Two electrons on a ring, between two solvable couplings

Two spin-polarized electrons on a ring have H = ½(p₁² + p₂²) + V, with V = 15/r along the chord r, for unit radius. For a radius of 15 bohr the energy is E/225 hartree. E is the lowest level with total angular momentum 1.

Bounds are rounded outwards (lower ones down, upper ones up), and λ's fraction of the way between the solvable couplings is rounded down. Relative errors come from the printed numbers.

Write the state as f(r) times the free state with momenta 0 and 1. On f, H = 1/2 + K + V, and means ⟨…⟩ have the weight r²/(4 − r²)^(1/2) on [0, 2]. Here Krᵏ = ¼k(k + 2) rᵏ − k(k + 1) rᵏ⁻². With V = λ/r and ε = E − 1/2, f = Σcₖrᵏ needs k(k + 1)cₖ = λcₖ₋₁ + [¼(k − 2)k − ε]cₖ₋₂, with c₀ = 1.

To end at degree 4 the series needs ε = 6, and then c₁ = (1/2)λ, c₂ = −1 + (1/12)λ², c₃ = −(29/96)λ + (1/144)λ³, c₄ = 1/5 − (61/1920)λ² + (1/2880)λ⁴ and c₅ = (563/19200)λ − (91/57600)λ³ + (1/86400)λ⁵. The largest zero of c₅, λ² = 273/4 + √(33993/16), λ ≈ 10.69313, gives the nodeless ground state f ≈ 1 + 5.347r + 8.529r² + 5.261r³ + 1.107r⁴.

To end at degree 5 the series needs ε = 35/4, and then c₁ = (1/2)λ, c₂ = −35/24 + (1/12)λ², c₃ = −(131/288)λ + (1/144)λ³, c₄ = 63/128 − (293/5760)λ² + (1/2880)λ⁴, c₅ = (3187/34560)λ − (493/172800)λ³ + (1/86400)λ⁵ and c₆ = −33/1024 + (16043/2903040)λ² − (47/518400)λ⁴ + (1/3628800)λ⁶. The largest zero of c₆, λ ≈ 15.84120, gives likewise f ≈ 1 + 7.921r + 19.45r² + 20.40r³ + 9.593r⁴ + 1.665r⁵.

ε(λ) is concave, being a minimum of linear functions, and λ = 15 lies at least 0.83659 of the way from 10.69313 to 15.84120, so ε ≥ 6 + 0.83659 × 11/4 ≥ 8.3006. The two exact states, used as trial states, give the tangents 6 + 4.30687 × 0.537807 ≤ 8.31627 and 35/4 − 0.8412 × 0.531187 ≤ 8.30317, whose slopes are their means of 1/r.

At λ = 15 itself, take ε = 8.26, the best from a scan, and stop at degree 5, working with exact coefficients and rounding only for display:
f ≈ 1 + 7.5r + (1303/75)r² + 17.023r³ + 7.3293r⁴ + 1.1056r⁵
(K + V − 8.26)f ≈ 0.01903r⁴ + 0.5417r⁵.
Both are positive, so Barta gives ε ≥ 8.26.
With 9.24 and degree 4:
f ≈ 1 + 7.5r + 17.21r² + 16.20625r³ + 5.9247r⁴
(K + V − 9.24)f ≈ −0.1023r³ − 19.20r⁴.
Their signs differ everywhere, so the mean energy is lower and ε ≤ 9.24.

⟨Krᵏ⟩ = 0 and ⟨r⟩ = μ = (16/3)/π ≈ 1.697653 give ⟨r²⟩ = 3, ⟨r³⟩ = (16/5)μ, ⟨r⁴⟩ = 10, ⟨r⁵⟩ = (384/35)μ, ⟨r⁶⟩ = 35, ⟨r⁷⟩ = (4096/105)μ and ⟨r⁸⟩ = 126, and so on. So Barta's unrounded f has ⟨f²⟩ ≈ 75408, mean 8.26 + 0.04281861 and variance 3.10×10⁻⁵. The series ends at degree 6 with one change of sign at λ ≈ 13.20, where the second level is therefore at least 12, and it rises with λ, so Temple subtracts 3.10×10⁻⁵/(12 − 8.30281861).

Against the estimate ε ≈ 8.30281227 from 14 powers:
method | ε | relative error
chord | ≥ 8.3006 | 0.027%
series of degree 5 | ≥ 8.26 | 0.52%
Temple | ≥ 8.3028102 | 2.5×10⁻⁵%
better tangent | ≤ 8.30317 | 0.0043%
series of degree 4 | ≤ 9.24 | 11%
mean of Barta's f | ≤ 8.3028187 | 7.7×10⁻⁵%
Hence 8.8028102 ≤ E ≤ 8.8028187.